Building the Kantorovich potential of seven electrons on 13 sites of a face-centred cubic lattice

A finite lattice model has seven electrons, at most one per site. With coordinates in units of 1/√2, the sites are A (2,0,0), B (1,1,0), C (1,0,1), D (3,0,1), E (0,1,1), F (2,1,1), G (1,2,1), H (2,0,2), J (1,1,2), K (3,1,2), L (2,2,2), M (1,0,3), P (2,1,3). The screened pair energy 200 exp(−r/3)/r is rounded to w = 143, 88, 65, 51, 42 at squared distances r² = 1, 2, 3, 4, 5. The mean occupations are ρ = A 0.8, B 0.6, C 0.4, D 0.8, E 0.2, F 0.8, G 0.4, H 0.6, J 0.4, K 0.8, L 0.6, M 0.2, P 0.4. A plan is a mixture of configurations (lists of occupied sites) with these means, and V is the least mean repulsion of any plan. No quantum state with these occupations has less.

The pair energies are
    B   C   D   E   F   G   H   J   K   L   M   P
A 143 143 143  65 143  65  88  65  65  51  42  42
B     143  65 143 143 143  65  88  51  65  42  42
C          88 143 143  88 143 143  65  65  88  65
D              42 143  51 143  65 143  65  51  65
E                  88 143  65 143  42  65  65  51
F                     143 143 143 143 143  65  88
G                          65 143  65 143  51  65
H                             143 143  88 143 143
J                                  88 143 143 143
K                                     143  65 143
L                                          65 143
M                                             143

Given any potential u on the sites, call a configuration's repulsion minus its sum of u its net energy. If c is the lowest of the 1716 net energies, averaging gives V ≥ c + Σ u_i ρ_i. Start from the potential of ρ less the one unit of charge nearest the site (its own first), rounded: u = A 569, B 546, C 641, D 605, E 444, F 809, G 541, H 687, J 656, K 620, L 580, M 397, P 529. The lowest is ACDGJKP, with c = 1943 − 569 − 641 − 605 − 541 − 656 − 620 − 529 = −2218, so V ≥ −2218 + 4285.2 = 2067.2.

If every lowest configuration has at most k electrons in a set S, but ρ(S) > k, raising u on S by δ gains δ(ρ(S) − k), until a fuller configuration ties. Each step scans many sets for an S with a large gain. It lists the configurations that are lowest, then one that ties with them soonest and its present net energy.
1. S = ABFGHJM has ρ = 3.8 but gets 3 from ACDGJKP. ABDHJKL has 4 there, at 2053 − 569 − 546 − 605 − 687 − 656 − 620 − 580 = −2210, so δ = 8. Now u = (577, 554, 641, 605, 444, 817, 549, 695, 664, 620, 580, 405, 529), c = −2242, V ≥ 2073.6.
2. S = ABF has ρ = 2.2 but gets at most 2 from ABDHJKL, ACDGJKP. ABFHJKL has 3 there, at 2287 − 577 − 554 − 817 − 695 − 664 − 620 − 580 = −2220, so δ = 22. Now u = (599, 576, 641, 605, 444, 839, 549, 695, 664, 620, 580, 405, 529), c = −2286, V ≥ 2078.
3. S = BDEFGM has ρ = 3 but gets 2 from ABDHJKL, ABFHJKL. ADEFHLP has 3 there, at 2007 − 599 − 605 − 444 − 839 − 695 − 580 − 529 = −2284, so δ = 2. Now u = (599, 578, 641, 607, 446, 841, 551, 695, 664, 620, 580, 407, 529), c = −2290, V ≥ 2080.
4. S = BEG has ρ = 1.2 but gets 1 from ABDHJKL, ABFHJKL, ADEFHLP, BCDFKLM. ABDGHJK has 2 there, at 2030 − 599 − 578 − 607 − 551 − 695 − 664 − 620 = −2284, so δ = 6. Now u = (599, 584, 641, 607, 452, 841, 557, 695, 664, 620, 580, 407, 529), c = −2296, V ≥ 2081.2.
5. S = AC has ρ = 1.2 but gets 1 from ABDGHJK, ABDHJKL, ABFHJKL, ADEFGHP, ADEFHLP, BCDFKLM. ACDFGKP has 2 there, at 2099 − 599 − 641 − 607 − 841 − 557 − 620 − 529 = −2295, so δ = 1. Now u = (600, 584, 642, 607, 452, 841, 557, 695, 664, 620, 580, 407, 529), c = −2297, V ≥ 2081.4.

The lowest configurations can now be mixed into ρ, and such a plan attains the bound:
probability | configuration | repulsion | sum of u
0.2 | ABDHJKL | 2053 | 4350
0.2 | ABFHJKL | 2287 | 4584
0.2 | ACDFGKP | 2099 | 4396
0.2 | ADEFGHP | 1984 | 4281
0.2 | BCDFKLM | 1984 | 4281
Hence V = 0.2·2053 + 0.2·2287 + 0.2·2099 + 0.2·1984 + 0.2·1984 = 2081.4, which is 250.04 below the mean field, Σ_{i<j} w_ij ρ_i ρ_j = 2331.44. Relative to that 250.04, the gap was 5.7% initially, 3.1% after step 1, 0.56% after step 3 and 0.080% after step 4.